Moment hierarchy for a compass-type model on the bilayer honeycomb lattice, K = (−1, −1, −1)

Spins 1/2 with Pauli matrices σ = (X, Y, Z) sit on the infinite bilayer honeycomb lattice. Its 2D cell has four sites (A1, A2, B1, B2), and B2(0,−1) is B2 shifted by (0,−1) cells. Each cell's eight bonds form three symmetry classes:
class 1, K₁ = −1: x-bonds A1–B2, A1–B2(0,−1); y-bonds A2–B1, A2–B1(0,1) (in a layer, making chains)
class 2, K₂ = −1: x-bond A2–B1(1,0); y-bond A1–B2(−1,0) (in a layer, making dimers)
class 3, K₃ = −1: x-bond A2–B2; y-bond A1–B1 (rungs, making dimers)
H = Σ K σᵞᵢσᵞⱼ counts each bond once. Here γ is the bond's own axis. Bound the ground-state energy per site, e.

Bounds and proved ranges are rounded outwards (lower ends down, upper ends up), and a tiny safety margin can shift even round values. Gaps and percentages come from the printed numbers.

Let k₁, k₂, k₃ be the means of ⟨σᵞσᵞ⟩ over each class. Then e = −k₁ − 0.5 k₂ − 0.5 k₃. A symmetry that permutes the bonds' axes permutes X, Y and Z with them, by a rotation that includes time reversal if the permutation is odd. Squares give a first bound. Products are symmetrized, so that anticommuting strings cancel, and a string outside H is bounded by ±1.
Call A1 site 0 and B2, B2(0,−1), B2(−1,0), B1 sites 1 to 4, with T₁ = X₀X₁+X₀X₂, T₂ = Y₀Y₃ and T₃ = Y₀Y₄. For V = −2.08 + 0.74 T₁ + 0.47 T₂ + T₃,
  0 ≤ V² = 4.3264 − 3.0784 T₁ − 1.9552 T₂ − 4.16 T₃ + 0.5476 T₁² + 0.6956 T₁T₂ + 1.48 T₁T₃ + 0.2209 T₂² + 0.94 T₂T₃ + T₃².
On average T₁ = 2k₁, T₂ = k₂, T₃ = k₃, T₁² ≤ 4, T₁T₂ = 0, T₁T₃ = 0, T₂² = 1, T₂T₃ ≤ 1 and T₃² = 1, so −6.1568 k₁ − 1.9552 k₂ − 4.16 k₃ ≥ −8.6777.
Call B1 site 0 and A2, A2(0,−1), A2(−1,0), A1 sites 1 to 4, with T₁ = Y₀Y₁+Y₀Y₂, T₂ = X₀X₃ and T₃ = Y₀Y₄. For V = −1.41 + 0.5 T₁ + T₂,
  0 ≤ V² = 1.9881 − 1.41 T₁ − 2.82 T₂ + 0.25 T₁² + T₁T₂ + T₂².
On average T₁ = 2k₁, T₂ = k₂, T₁² ≤ 4, T₁T₂ = 0 and T₂² = 1, so −2.82 k₁ − 2.82 k₂ ≥ −3.9881.
Multiplying by 0.119 and 0.0948 and adding gives e ≥ −1.41072 + R, with the remainder R = −0.000005 k₁ + 0.000005 k₂ − 0.00496 k₃ (rounded away from zero). Since k₁ ≤ 1, k₂ ≥ −1 and k₃ ≤ 1, R ≥ −0.00497. So e ≥ −1.4157.

Any state bounds e from above. These repeat a unit along the given cell vectors, perhaps with commuting or disjoint gates on top, so that interval arithmetic can evaluate them on the infinite lattice.
optimized unit | repeated by | e ≤
four unentangled spins | (1,0) (0,1) | −1.1441
four spins with 8 commuting gates exp(−iθSᶻSᶻ), one a bond, in local axes | (1,0) (0,1) | −1.1893
one 16-site cluster | (2,−1) (0,2) | −1.1812
one 16-site cluster joined by four 4-site gates | (2,−1) (0,2) | −1.1932

The matrix ⟨P†Q⟩ over any list of operators is positive semidefinite in every state. A ground state averaged over symmetries keeps its energy, so entries can be equated under translations and 4 point operations, and many vanish or coincide by spin symmetries and time reversal. Optimizing over the remaining entries, or moments, is a semidefinite program, whose dual certificate is verified in interval arithmetic. Lists are centred on A1 and B1, with 1 included, and reach is the sum of an operator's sites' distances from the centre, in bonds. For example, with A1, B2, B2(−1,0), B1 as sites 0 to 3, the matrix's real part includes
P \ Q | X₀ | X₁ | iZ₀Y₂ | iZ₀Y₃
X₀ | 1 | k₁ | k₂ | k₃
X₁ | k₁ | 1 | 0 | 0
iZ₀Y₂ | k₂ | 0 | 1 | ⟨Y₂Y₃⟩
iZ₀Y₃ | k₃ | 0 | ⟨Y₂Y₃⟩ | 1

rung | operators added (how many at each centre) | moments | e ≥ | relative gap to −1.1932 | uncertified k₁, k₂, k₃ | seconds
1 | X, Y, Z to reach 1 (15+15); H's own bond strings to reach 1 (4+4) | 13 | −1.4143 | 19% | 0.71, 0.71, 0.71 | <0.1
2 | X, Y, Z to reach 4 (150+150); H's own bond strings to reach 5 (40+40) | 223 | −1.4143 | 19% | 0.71, 0.71, 0.71 | 0.1
3 | other Pauli strings on bonds to reach 3 (128+128) | 366 | −1.2673 | 6.2% | 0.74, 0.47, 0.59 | 0.2
4 | products of spins two steps apart to reach 2 (135+135) | 931 | −1.2434 | 4.2% | 0.72, 0.47, 0.57 | 0.6
5 | three-spin products to reach 2 (162+162) | 1232 | −1.2353 | 3.5% | 0.73, 0.44, 0.56 | 1
6 | other Pauli strings on bonds to reach 5 (320+320); products of spins two steps apart to reach 4 (486+486); three-spin products to reach 5 (891+891) | 6875 | −1.2185 | 2.1% | 0.74, 0.41, 0.55 | 76
Three-spin products live on connected triples.

Starting from rung 5's −1.2353, each group of operators is either dropped or extended by one shell, and the extensions' gains were used to choose rung 6:
operators | e ≥ if dropped | next reach (how many) | moments | e ≥ if extended
X, Y, Z | −1.2423 | 5 (231+231) | 1506 | −1.2343
H's own bond strings | −1.2389 | 7 (76+76) | 1648 | −1.2333
other Pauli strings on bonds | −1.2419 | 5 (320+320) | 1595 | −1.2324
products of spins two steps apart | −1.2491 | 4 (486+486) | 2614 | −1.2284
three-spin products | −1.2434 | 3 (486+486) | 1435 | −1.2293
Dropping products of spins two steps apart costs most, 0.0138 or 33% of that rung's gap. Of the extensions that were run, that of products of spins two steps apart gains most, 0.0069 or 16% of that rung's gap. Adding other Pauli strings on bonds gained 0.147 at first, but only 0.0066 of that is lost by dropping them now.

Rung 6 raises the −1.4157 worked out above to −1.2185, with a separate certificate that isn't printed. So −1.2185 ≤ e ≤ −1.1932, which is 0.0491 to 0.0744 below the unentangled state's −1.1441. Diagonalizing 16 sites with periods (2,−1) (0,2) gives an uncertified −1.2109. Minimizing and maximizing a mean under rung 5 and e ≤ −1.1932 bounds it too.
symmetry-averaged mean | rung 6, uncertified | best trial state | proved range
k₁ | 0.741 | 0.796 | 0.546 to 0.901
k₂ | 0.410 | 0.303 | 0.186 to 0.647
k₃ | 0.545 | 0.492 | 0.308 to 0.747

At other values of K₃, rung 5 and a state with commuting gates, its repeating unit and angles chosen afresh for each row, give these bounds, beside the rung's uncertified means:
K₃ | e ≥ | e ≤ | relative gap | k₁ | k₂ | k₃
−1.75 | −1.4763 | −1.4097 | 4.7% | 0.62 | 0.48 | 0.71
−1.5 | −1.3902 | −1.3286 | 4.6% | 0.65 | 0.47 | 0.67
−1.25 | −1.3094 | −1.2545 | 4.4% | 0.69 | 0.46 | 0.62
−0.75 | −1.1701 | −1.1355 | 3.0% | 0.79 | 0.41 | 0.48
−0.5 | −1.1174 | −1.0954 | 2.0% | 0.85 | 0.36 | 0.36
0 | −1.0661 | −1.0624 | 0.35% | 0.93 | 0.28 | 0.00